Quantum Max Cut on a graph with 8 vertices and 10 edges

On 8 qubits, hᵢⱼ = (1 − SWAPᵢⱼ)/2 projects on a singlet. Bound the top eigenvalue λ of Σ hᵢⱼ over the 10 edges 1–2, 1–6, 2–3, 2–4, 2–5, 3–4, 5–6, 6–7, 6–8, 7–8.

Bounds are rounded outwards (lower ones down, upper ones up). Percentages come from the printed bounds, and the share of λ that the matching achieves is rounded down.

Any state's score bounds λ from below. A maximum cut, {1,3,4,5,7,8} | {2,6}, misses 3–4, 7–8, and scores 8/2 as a product state. Singlets on the matching 1–6, 2–5, 3–4, 7–8 leave 1/4 on the other edges, and score 4 + 6/4 = 5.5.

From above, a star of d edges has Σh ≤ (d+1)/2, so the positive parts of 2⟨h⟩ − 1 form a fractional matching. Its dual, yᵢ + yⱼ ≥ 1 with y = 1 on {2,3,6,8} (0 elsewhere), gives λ ≤ (10 + 4)/2 = 7.

Squares of Hermitian operators are nonnegative, and expand by h² = h and {hᵢⱼ, hᵢₖ} = (hᵢⱼ + hᵢₖ − hⱼₖ)/2. Images are under the 16 symmetries generated by (1 5), (7 8), (3 4) and (2 6)(3 7)(4 8).
  (3 − 2(h₁₂ + h₁₆))² = 9 − 6(h₁₂ + h₁₆) − 2h₂₆, weight 1, 2 images
  (3 − 2(h₂₃ + h₂₄ + h₃₄))² = 9 − 6(h₂₃ + h₂₄ + h₃₄), weight 1, 2 images
The weighted sum is ≥ 0, with constant 2×9 + 2×9 = 36. Dropping non-edges, each coefficient of −h should reach 6:
  1–2, 1–6, 2–5, 5–6: 6
  2–3, 2–4, 6–7, 6–8: 6
  3–4, 7–8: 6
So λ ≤ 36/6 = 6.

An eigenstate of total spin 0 attains this, so λ = 6 exactly, and the stars are 17% off. At level k of a hierarchy, a semidefinite program finds the best sum of squares of degree-k polynomials in Paulis or swaps:
  Pauli level 1 (8 moments): λ ≤ 7.7501, 29% off
  swap level 1 (41 moments): λ ≤ 6.00001, <0.001% off

Total spin 4 scores 0. For each lower total spin S, the top eigenvalue, and its bound from swap level 1 with ⟨hS²⟩ = S(S+1)⟨h⟩ imposed:
  S = 3, irrep [7,1], dimension 8 − 1 = 7: x/2 ≈ 2.781, where x² − 7x + 8 = 0; bound 2.781
  S = 2, irrep [6,2], dimension 28 − 8 = 20: x/2 ≈ 4.957, where x⁴ − 18x³ + 99x² − 198x + 112 = 0; bound 4.976
  S = 1, irrep [5,3], dimension 56 − 28 = 28: x/2 ≈ 5.430, where x³ − 22x² + 151x − 326 = 0; bound 5.592
  S = 0, irrep [4,4], dimension 70 − 56 = 14: 6; bound 6.001
Only S = 0 has a bound reaching λ.

By the printed squares alone, the matching achieves 5.5/6 ≥ 91.6% of λ.